Replacing an exponential by a rational function for a Gaussian well in three dimensions

(a) A particle in three dimensions has H = −∇² + V with V = r²/4 − 40e^(−r²) (ħ²/2m = 1). E₀ is its lowest energy with angular momentum ℓ = 2. Enclose E₀ using only rational arithmetic for the lower bound.
(b) As in (a), with V = r² − 40e^(−r²).
(c) As in (a), with V = 4r² − 40e^(−r²).

Bounds are rounded outwards (lower ones down, upper ones up). Gaps and percentages come from the rounded numbers as printed.

(a) Writing ψ = r²Yf(r), with Y a spherical harmonic, makes f a radial function in 7 dimensions, with ∇²f = f″ + 6f′/r and weight r⁶.

For real W(r), integrating ‖f′ + Wf‖² by parts gives H = A†A + U, with A = d/dr + W and U = V + div W − W², where div W = W′ + 6W/r (it is enough to treat f that vanish near r = 0). As A†A ≥ 0, E₀ ≥ inf U, and a number lies under U if the difference can be written with no negative term. Cutting the series of e^(r²) makes the well deeper, so V may be replaced by a rational function under it.

With V ≥ r²/4 − 40/(1 + r²) and W = 9r/(r² + 2),
  div W − W² = −18(2r² − 7)/(r² + 2)²
  (r² + 1)(r² + 2)²(U + 283/28) = r⁸/4 + 159r⁶/14 − 657r⁴/28 + 83r²/7 + 45/7 = r²(r² − 1)²(r²/4 + 83/7) + 45/7 ≥ 0
so E₀ ≥ −283/28 > −10.11.

With V ≥ r²/4 − 40/(1 + r² + r⁴/2) and W = 21r/(2(r² + 2)),
  div W − W² = −21(11r² − 28)/(4(r² + 2)²)
  (r² + 2)²(r⁴ + 2r² + 2)(U + 47/8) = r¹⁰/4 + 59r⁸/8 − 19r⁶ + 151r⁴/4 − 91r²/2 + 21 = (r² − 1)²[(7/48)(r² − 12)² + r⁶/4 + 371r⁴/48] + 15r⁴/8 ≥ 0
so E₀ ≥ −47/8 > −5.88.

With V ≥ r²/4 − 40/(1 + r² + r⁴/2 + r⁶/6) and W = 34r/(3(r² + 2)),
  div W − W² = −34(19r² − 42)/(9(r² + 2)²)
  (r² + 2)²(r⁶ + 3r⁴ + 6r² + 6)(U + 31/6) = r¹²/4 + 83r¹⁰/12 − 271r⁸/9 + 135r⁶/2 + 103r⁴/3 − 554r²/3 + 116 = (r² − 1)²[(r² − 3)²(r⁴/4 + 107r²/12 + 1295/108) + 2563r⁴/108 + 373r²/18] + 77r²/36 + 97/12 ≥ 0
so E₀ ≥ −31/6 > −5.17.

Upper bound. With the true V, f = e^(−ar²/2) has ⟨H⟩ = 7a/2 + 7/(8a) − 40(a/(a + 1))^(7/2), least near a = 3.75. For a = 4, E₀ ≤ 14 + 7/32 − 40(4/5)^(7/2) < −4.09.

So −5.17 ≤ E₀ ≤ −4.09, a gap of 8.5% of the kinetic energy (12.7). Numerically (uncertified) E₀ ≈ −4.376. On the same scale the lower bounds −10.11, −5.88 and −5.17 miss it by 45%, 12% and 6.3%, and the upper by 2.3%.

(b) With V ≥ r² − 40/(1 + r²) and W = 9r/(r² + 2),
  div W − W² = −18(2r² − 7)/(r² + 2)²
  (r² + 1)(r² + 2)²(U + 37/4) = r⁸ + 57r⁶/4 − 87r⁴/4 + 8r² + 3 = (r² − 1)²(r⁴ + 14r² + 3) + 9r⁶/4 + 9r⁴/4 ≥ 0
so E₀ ≥ −37/4 = −9.25.

With V ≥ r² − 40/(1 + r² + r⁴/2) and W = 11r/(r² + 2),
  div W − W² = −22(3r² − 7)/(r² + 2)²
  (r² + 2)²(r⁴ + 2r² + 2)(U + 21/4) = r¹⁰ + 45r⁸/4 − 41r⁶/2 + 63r⁴/2 − 52r² + 30 = (r² − 1)²(r⁶ + 53r⁴/4 + 5r² + 141/5) + (1/20)(r² − 6)² ≥ 0
so E₀ ≥ −21/4 = −5.25.

With V ≥ r² − 40/(1 + r² + r⁴/2 + r⁶/6) and W = 11r/(r² + 2),
  div W − W² = −22(3r² − 7)/(r² + 2)²
  (r² + 2)²(r⁶ + 3r⁴ + 6r² + 6)(U + 55/12) = r¹² + 139r¹⁰/12 − 143r⁸/12 + 593r⁶/6 + 133r⁴/2 − 188r² + 74 = (r² − 2/3)²(r⁸ + 155r⁶/12 + 9r⁴/2 + 153r²/2 + 333/2) + 13r⁸/36 + 610r⁶/27 ≥ 0
so E₀ ≥ −55/12 > −4.59.

Upper bound. With the true V, f = e^(−ar²/2) has ⟨H⟩ = 7a/2 + 7/(2a) − 40(a/(a + 1))^(7/2), least near a = 3.92. For a = 4, E₀ ≤ 14 + 7/8 − 40(4/5)^(7/2) < −3.44.

So −4.59 ≤ E₀ ≤ −3.44, a gap of 8.6% of the kinetic energy (13.4). Numerically (uncertified) E₀ ≈ −3.651. On the same scale the lower bounds −9.25, −5.25 and −4.59 miss it by 42%, 12% and 7.0%, and the upper by 1.6%.

(c) With V ≥ 4r² − 40/(1 + r²) and W = 20r/(r² + 4),
  div W − W² = −20(15r² − 28)/(r² + 4)²
  (r² + 1)(r² + 4)²(U + 33/5) = 4r⁸ + 213r⁶/5 − 923r⁴/5 + 812r²/5 + 128/5 = (r² − 9/5)²(4r⁴ + 57r² + 191/25) + 653r²/125 + 529/625 ≥ 0
so E₀ ≥ −33/5 = −6.6.

With V ≥ 4r² − 40/(1 + r² + r⁴/2) and W = 2r(r² + 3)/(r² + 1),
  div W − W² = −2(2r⁶ + 5r⁴ − 6r² − 21)/(r² + 1)²
  (r² + 1)²(r⁴ + 2r² + 2)(U + 8/3) = 2r⁸/3 + 68r⁶/3 + 26r⁴/3 − 28r² + 28/3 = (r² − 1/2)²(2r⁴/3 + 70r²/3 + 175/6) + (8/3)(r² − 7/8)² ≥ 0
so E₀ ≥ −8/3 > −2.67.

With V ≥ 4r² − 40/(1 + r² + r⁴/2 + r⁶/6) and W = 109r/(5(r² + 4)),
  div W − W² = −3052(3r² − 5)/(25(r² + 4)²)
  (r² + 4)²(r⁶ + 3r⁴ + 6r² + 6)(U + 93/50) = 4r¹² + 2293r¹⁰/50 − 8089r⁸/50 + 131r⁶/25 + 3987r⁴/25 + 984r²/5 + 24/25 = (r² − 2)²(4r⁸ + 3093r⁶/50 + 3483r⁴/50 + 911r²/25 + 6/25) + 659r⁴/25 + 52r² ≥ 0
so E₀ ≥ −93/50 = −1.86.

Upper bound. With the true V, f = e^(−ar²/2) has ⟨H⟩ = 7a/2 + 14/a − 40(a/(a + 1))^(7/2), least near a = 4.49. For a = 9/2, E₀ ≤ 63/4 + 28/9 − 40(9/11)^(7/2) < −0.95.

So −1.86 ≤ E₀ ≤ −0.95, a gap of 5.8% of the kinetic energy (15.6). Numerically (uncertified) E₀ ≈ −1.079. On the same scale the lower bounds −6.60, −2.67 and −1.86 miss it by 35%, 10% and 5.0%, and the upper by 0.83%.